Entropy of a five-state model with exclusions on the square lattice

Each site of the infinite square lattice is in one of the states a, b, c, d, e. Nearest neighbours may not form the pairs bd, be, cc, ce, dd, de or ee, in either order. All allowed configurations have weight 1. Bound κ = lim Z^(1/N), where Z sums these weights on a rectangle of N sites with free boundaries. The entropy per site is ln κ.

Bounds are rounded outwards (lower ones down, upper ones up). Gaps and percentages come from the printed numbers.

Let λₙ and μₙ be the growth factors of Z per row on an open strip and on a cylinder, with rows of n sites. Building Z column by column instead uses a matrix S that is symmetric, because the weights are mirror symmetric. Rayleigh's principle for S, with half of a strip as trial vector, gives κ^(n−m) ≥ λₙ/λₘ for odd m < n, and tr Sⁿ gives κⁿ ≤ μₙ for even n (Calkin–Wilf).

Each growth factor is the top eigenvalue of a transfer matrix T. Rows equivalent under spatial symmetry form one class. Entry (i, j) sums the weights of all rows of class j that can follow one of class i. Rows that are forbidden, or that nothing can follow, are left out.

Strip of 1, on a, b, c, d, e: T = [1 1 1 1 1; 1 1 1 0 0; 1 1 0 1 0; 1 0 1 0 0; 1 0 0 0 0] has the characteristic factor x⁴ − 3x³ − 2x² + 4x − 1, so λ₁ ≈ 3.2661.
Strip of 2, on aa, ab, ac, ad, ae, bb, bc, cd: T = [1 2 2 2 2 1 2 2; 1 2 2 1 1 1 2 1; 1 2 1 2 1 1 1 1; 1 1 2 1 1 0 1 1; 1 1 1 1 1 0 0 0; 1 2 2 0 0 1 2 0; 1 2 1 1 0 1 1 1; 1 1 1 1 0 0 1 1] maps (25, 21, 19, 15, 10, 17, 16, 12) to (228, 191, 171, 137, 90, 154, 146, 108), so 171/19 ≤ λ₂ ≤ 137/15. Numerically, λ₂ ≈ 9.0759. Closing it changes nothing, so μ₂ = λ₂.
Cylinder of 3, on aaa, aab, aac, aad, aae, abb, abc, acd, bbb, bbc: T = [1 3 3 3 3 3 6 6 1 3; 1 3 3 2 2 3 6 4 1 3; 1 3 2 3 2 3 4 4 1 2; 1 2 3 2 2 1 4 4 0 1; 1 2 2 2 2 1 2 2 0 0; 1 3 3 1 1 3 6 2 1 3; 1 3 2 2 1 3 4 3 1 2; 1 2 2 2 1 1 3 3 0 1; 1 3 3 0 0 3 6 0 1 3; 1 3 2 1 0 3 4 2 1 2] maps (51, 46, 41, 32, 23, 41, 37, 26, 36, 33) to (1113, 1006, 890, 702, 502, 899, 809, 575, 792, 728), so 890/41 ≤ μ₃ ≤ 575/26. Numerically, μ₃ ≈ 21.901.

Each eigenvalue lies between a Rayleigh quotient and the largest ratio (Tv)ᵢ/vᵢ of a positive vector (Collatz–Wielandt), and what follows uses those enclosures unrounded, or the exact values. The table takes the best m, and gives the least gap so far in ln κ over the entropy, Δ ≈ 1.04 per site. The time at n = 5 includes finding μ₅.
n | m | κ ≥ | κ ≤ | gap/Δ | time
2 | 1 | 2.7788 | 3.0127 | 7.8% | <0.01 s
3 | 1 | 2.8046 | – | 6.9% | <0.01 s
4 | 3 | 2.8284 | 2.8395 | 0.38% | 0.01 s
5 | 3 | 2.8288 | – | 0.36% | 0.04 s
6 | 5 | 2.8293 | 2.8305 | 0.041% | 0.4 s
7 | 5 | 2.8293 | – | 0.041% | 0.4 s
8 | 7 | 2.82941 | 2.82957 | 0.0054% | 13 s

Parity matters here: λ₃/λ₂ = 2.8307 exceeds κ and μ₃^(1/3) = 2.798 is below κ.

Altogether 1.040068 ≤ ln κ ≤ 1.040125. Averaging each interaction independently, like Pauling, gives κ ≈ 5 × (14/25)² = 1.5680, whose logarithm lies 57% of Δ below the lower bound.